Stretching zero-point energy of bromochlorophosphine

Consider the 3 bonds of bromochlorophosphine (SMILES ClPBr), leaving out all other motion: 1 is P–Br (2.255 Å, a = 1.45 Å⁻¹); 2 is P–Cl (2.075 Å, a = 1.57 Å⁻¹); 3 is P–H (1.419 Å, a = 1.66 Å⁻¹). With Δrᵢ a bond's extension and aᵢ its Morse parameter, let xᵢ = aᵢΔrᵢ ∈ ℝ, pᵢ = −i∂/∂xᵢ and yᵢ = 1 − exp(−xᵢ). Wilson's kinetic matrix and B3LYP/def2-TZVPP force constants, rounded and without couplings under 0.4%, give symmetric matrices g and f. In cm⁻¹, H = p·gp + y·fy, with

p·gp = 1.59p₁² + 2.53p₂² + 47.6p₃² − 0.59p₁p₂ − 0.18p₁p₃ − 0.24p₂p₃,
y·fy = 23200y₁² + 24400y₂² + 29500y₃² + 5200y₁y₂ + 250y₂y₃.

Bound its lowest eigenvalue E. All claims are about this model, not about experiment.

Bounds, including any figure marked "at least", are rounded outwards (lower ones down, upper ones up); within lower bounds, ε and d·η/2 are rounded up, and the bonds' energies down, while the full N is shrunk slightly. The percentages below come from the printed numbers.

Uncoupled, each bond would be a Morse oscillator with energy √(gᵢᵢfᵢᵢ) − gᵢᵢ/4, in all 191.665 + 247.827 + 1173.089 = 1612.581. Since |2gᵢⱼpᵢpⱼ| ≤ ε(gᵢᵢpᵢ² + gⱼⱼpⱼ²) for ε = |gᵢⱼ|/√(gᵢᵢgⱼⱼ), and likewise for f, paying for the cross terms leaves the shares (0.841, 0.841, 0.978) of the gᵢᵢ and (0.89, 0.885, 0.995) of the fᵢᵢ. So E ≥ 165.82 + 213.81 + 1157.31 = 1536.94, and with one quantum in bond 1 the next level is at least 1866.6.

Completing a square with any vector field F(x) gives p·gp ≥ div F − F·g⁻¹F. Take F = N(y − η) for a matrix N with diagonal d, so that div F = Σdᵢ(1 − yᵢ), and put η = f⁻¹d/2. What remains is a quadratic form, and

E ≥ tr N − d·η/2 whenever f − Nᵀg⁻¹N ⪰ 0.

For N = diag(183.6, 240.3, 1180.3) that matrix has the pivots 1530, 737, 2.50, and E ≥ 1604.2 − 12.65. The choice N = √(gf) makes the matrix vanish. Its trace is half the sum of the harmonic frequencies 379.9, 493.9, 2370.0, which before their rounding is at least 1621.8988. It has d = (190.03, 246.88, 1184.98) and η = (0.00358, 0.00457, 0.0201), whose unrounded values give d·η/2 ≤ 12.7936. A rounded version that passes the test exactly is N = [190.03, −7.03, −1.97; −0.62, 246.87, −2.25; −1.74, 1.94, 1184.95], which gives 1609.057.

From above, take the product of exp(−bᵢ(1 − mᵢ)xᵢ + bᵢyᵢ), with b = (120.8, 98.21, 24.89) and means ⟨y⟩ = m = (0.00362, 0.0046, 0.0201). Its energy is 799.83 (kinetic) + 800.03 (variances) + 12.85 (m·fm). Ritz's method multiplies it by polynomials in y. Each distance below is to the best opposite bound, 1609.11146 or 1609.11157, relative to the anharmonic correction 12.7936.

method | bound | distance | time
N diagonal | ≥ 1591.55 | 137% | 20 ms
N full (9 entries) | ≥ 1609.1052 | 0.050% | 4 ms
degree 0 (1 function) | ≤ 1612.8 | 29% | 20 ms
degree 2 (10 functions) | ≤ 1609.154 | 0.33% | 10 ms
degree 4 (35 functions) | ≤ 1609.11222 | 0.0059% | 20 ms
degree 6 (84 functions) | ≤ 1609.11157 | 0.00086% | 30 ms

Temple's inequality, with the variance 0.02584 at degree 6 and the next level's bound 1866.6, gives E ≥ 1609.11146. That beats the full N. So 1609.11146 ≤ E ≤ 1609.11157 for bromochlorophosphine, and the uncoupled value is too high by at least 3.4.

Forcing some entries of N to zero, and maximizing its trace again, shows what the 3 kinds of pair with the largest |NᵢⱼNⱼᵢ| are worth; the loss is the fall in the lower bound. Couplings are relative to the geometric mean of the diagonal, and the correlation of the y's is the Ritz state's.

pairs | bonds | in g | in f | correlation | loss
(2,3) | P–Cl, P–H | −0.011 | 0.005 | −0.006 | 1.6
(1,2) | P–Br, P–Cl | −0.147 | 0.109 | −0.127 | 8.4
(1,3) | P–Br, P–H | −0.010 | 0 | −0.003 | 2.8

For other masses, recalculate the full N, and the Ritz value at degree 6 with b and m adapted to the new g. A deuteron on bond 3 makes g₃₃ = 24.57 and 1281.2047 ≤ E ≤ 1281.2110.

Gaps and ratios use the printed bounds unless stated. Intermediate decimals and uncertified values are each rounded from full precision. The final lower bound is from Temple's inequality. The rounded N that is printed proves less.